Ground state of 3 logarithmic charges on the half-line x > −3 beside 2 fixed charges

3 classical unit charges move on the half-line x > −3, with the pair energy −ln|x − x′|. Each also has the energy U(x) = x − 5 ln|x + 3| − 3 ln|x|, from a uniform field, a charge 5 fixed at −3 and a charge 3 fixed at 0. Find the lowest energy E₀, and how many charges lie on each side of 0.

Bounds, including the cost of any other n, are rounded outwards (lower ones down, upper ones up). Gaps come from the printed bounds.

With the order fixed, and the number n of charges left of 0, every term is convex, so the energy lies above its tangent plane and a stationary point is that sector's minimum. Following Stieltjes, let y = Π(x − x_i). The force on x_i from the other mobile charges is y″/(2y′), and must equal U′ = 1 − 5/(x + 3) − 3/x. So (x² + 3x)y″ + (−2x² + 10x + 18)y′ vanishes at all 3 zeros of y, and is a multiple of y. The leading power fixes the factor as −6x + λ, with λ still free.

Moving −6xy to the left leaves a tridiagonal eigenvalue problem for λ:
1 ↦ 6x
x ↦ 4x² + 10x + 18
x² ↦ 2x³ + 22x² + 42x
x³ ↦ 36x³ + 72x²
The leading minors of λ minus this matrix, by the three-term recursion, are
λ
λ² − 10λ − 108
λ³ − 32λ² − 56λ + 2376
λ⁴ − 68λ³ + 952λ² + 5832λ − 69984

The last has 4 real roots. Each gives a y with a different n, as isolating its zeros in interval arithmetic shows, so every sector is covered. Σx and E use the unrounded zeros.
λ | Σx | zeros | n | E, at least
−8.636 | 22.318 | 4.006, 7.093, 11.219 | 0 | −34.061865
7.328 | 14.336 | −1.469, 5.748, 10.058 | 1 | −30.6913
24.908 | 5.546 | −1.791, −1.059, 8.396 | 2 | −23.4446
44.399 | −4.2 | −2, −1.401, −0.798 | 3 | −12.0725
Each sector attains its E, so −34.061865 ≤ E₀ ≤ −34.061864, with n = 0. Any other n costs at least 3.3 more. For n = 0, y ≈ x³ − 22.32x² + 152.9x − 318.8.

Cluster bounds, for comparison. Averaging over all subsets of m charges, E is 6/(m(m − 1)) times the mean energy of a subset in the weaker field tU, with t = (m − 1)/2. The same equation gives a subset's minimum. The last column is the gap per pair, relative to the unit coupling.
m | t | best positions | minimum | factor | lower bound | gap
2 | 1/2 | 4.48, 10.395 | −11.61920 | 3 | −34.858 | 27%